A band-filling lower bound for the infinite-U Hubbard model on the plaquette ladder at n = 3/4

Spin-½ electrons move on an infinite one-dimensional lattice with sites A, B, C and D in each cell, and the operators c are projected so that no site is doubly occupied. Each cell's bonds, with the far end's cell offset in brackets, are of three types:
  α (in plaquettes): A–B, C–D, with t = 1
  β (in plaquettes): A–C, B–D, with t = 1
  γ (between plaquettes): B–A(1), D–C(1), with t = 0.5
Each site has three bonds.

  H = −Σ_bonds t T_ij,

with T_ij = Σ_σ (c†_iσ c_jσ + h.c.) and n_i = n_i↑ + n_i↓. There are n = 3/4 electrons per site, or 3 per cell, and e is the ground-state energy per site. How well does Pauli's principle for the projected operators bound e?

Bounds are rounded outwards (lower ones down, upper ones up), and a tiny safety margin can shift even round values. Gaps and percentages come from the printed numbers.

All sites are equivalent, so a ground state averaged over lattice symmetries and spin rotations has ⟨n_iσ⟩ = 3/8. The projected operators obey {c_iσ, c†_jσ} = δ_ij (1 − n_i,−σ), so a level ε of the hopping matrix holds at most 5/8 of an electron of each spin. For any μ,
  e ≥ 0.75μ + 2 avg f(ε), with f = min(0, τ) and τ = (5/8)(ε − μ),
where avg is the mean over the levels.

At wave number k the levels solve ε⁴ − (4.5 + 2 cos k)ε² + 0.5625 + 0.5 cos k + 0.5 cos 2k = 0. Let w sum the products of t over the walks of j steps from A to each site. By j:
    1: 1 on B, C; 0.5 on B(−1). Σw² = 2.25.
    2: 2.25 on A; 2 on D; 1 on D(−1); 0.5 on A(−1), A(1). Σw² = 10.5625.
    3: 4.75 on C; 4.5 on B; 2.625 on B(−1); 1.5 on C(−1), C(1); 0.5 on B(1); 0.25 on B(−2). Σw² = 54.515625.
    4: 10.5625 on A; 10 on D; 6.5 on D(−1); 4.25 on A(−1), A(1); 2 on D(1); 1 on D(−2); 0.25 on A(−2), A(2). Σw² = 75537/256.
The moment M_j = avg ε^j is (−1)^j w at the start, and M_2j = Σw². So M_2 = 2.25, M_4 = 10.5625, M_6 = 54.515625 and M_8 = 75537/256, and odd ones vanish.

A site's |t| add up to 2.5, so x = ε/2.5 lies in [−1, 1], and any polynomial p(x) ≤ f there gives a bound. It suffices that p ≤ 0 and p ≤ τ, which exact root isolation confirms. The mean of x^j is M_j/2.5^j, shown rounded where it is long.
  μ = 0.3: τ = 0.625ε − 0.1875, p = −0.639x² + 0.935x − 0.343, and 0.225 + 2(−0.343 − 0.639 × 0.36) gives e ≥ −0.9211.
  μ = 0.3: τ = 0.625ε − 0.1875, p = 0.504x⁴ − 0.169x³ − 1.128x² + 1.044x − 0.252, and 0.225 + 2(−0.252 − 1.128 × 0.36 + 0.504 × 0.2704) gives e ≥ −0.8186.
  μ = 0.3: τ = 0.625ε − 0.1875, p = −0.869x⁶ + 0.363x⁵ + 1.781x⁴ − 0.635x³ − 1.591x² + 1.16x − 0.217, and 0.225 + 2(−0.217 − 1.591 × 0.36 + 1.781 × 0.2704 − 0.869 × 0.22330) gives e ≥ −0.7795.
For the last, with each entry rounded from its exact value:
ε | τ | f | p
−2.5 | −1.750 | −1.750 | −1.784
−1.875 | −1.359 | −1.359 | −1.391
−1.25 | −0.969 | −0.969 | −1.029
−0.625 | −0.578 | −0.578 | −0.590
0 | −0.188 | −0.188 | −0.217
0.625 | 0.203 | 0 | −0.029
1.25 | 0.594 | 0 | −0.005
1.875 | 0.984 | 0 | −0.015
2.5 | 1.375 | 0 | −0.008

Upper bounds come from trial states. Uncorrelated sites, filled at random, have energy 0. A Fermi sea with one fixed spin direction on each site (a net spin of 0.38 per site) gives e ≤ −0.5158. Matrix-product states of bond dimension 16 and 40 give e ≤ −0.5198 and −0.5201. A gap is the distance from a lower bound to −0.5201, relative to the energy 0.5201 gained over the uncorrelated sites.

Higher degrees use longer walks:
highest degree allowed | μ | lower bound | gap | seconds
2 | 0.3 | −0.9211 | 77% | 0.1
4 | 0.3 | −0.8186 | 57% | 0.1
6 | 0.3 | −0.7795 | 50% | 0.1
8 | 0.2 | −0.7548 | 45% | 0.2
12 | 0.24 | −0.7416 | 43% | 0.2
16 | 0.28 | −0.7313 | 41% | 0.3
24 | 0.32 | −0.7278 | 40% | 0.6

Without the projection, the degree-24 bound on the free band is −1.1478, a gap of 121%. The table's last row closes 67% of that.

Anderson's bound instead spreads one cell of H − μN over equivalent terms of an operator h on the sites A0 B0 C0 D0 A1 C1, numbered from 1, and takes its lowest level over all particle numbers. Sites are named by position, so B1 is site B of cell 1. The best weights, at μ = 1.28, round to
  h = −2(T_12 + T_34)/2 − 0.55 T_13 − 1.2 T_24 − 0.25 T_56 − (T_25 + T_46)/2 − 1.39(n_1 + n_3)/2 − 3.08(n_2 + n_4)/2 − 0.65(n_5 + n_6)/2.
With 0, 1, 2, … electrons the lowest levels are about 0.00, −3.31, −5.14, −5.71, −6.006, −6.008, −5.12. The proved minimum gives e ≥ [−6.0079 + 1.28 × 3]/4 ≥ −0.5420. A separate certificate, not shown, has less rounded coefficients, and its own minimum over all particle numbers gives −0.5418.
Below, n varies, and new upper bounds are from mean-field states.
n | no projection | degree 24 | cluster | upper bound
1/8 | −0.3089 | −0.3083 | −0.3126 | −0.2960
1/4 | −0.5935 | −0.5840 | −0.5617 | −0.5158
1/2 | −1.0319 | −0.8368 | −0.7495 | −0.5945
3/4 | −1.1478 | −0.7278 | −0.5418 | −0.5201
7/8 | −1.1837 | −0.5341 | −0.3126 | −0.2960
The cluster beats the degree-24 bound at n = 1/4, 1/2, 3/4 and 7/8.

Result: −0.5418 ≤ e ≤ −0.5201, a gap of 4.2%. The lower bound comes from the separate certificate for the cluster.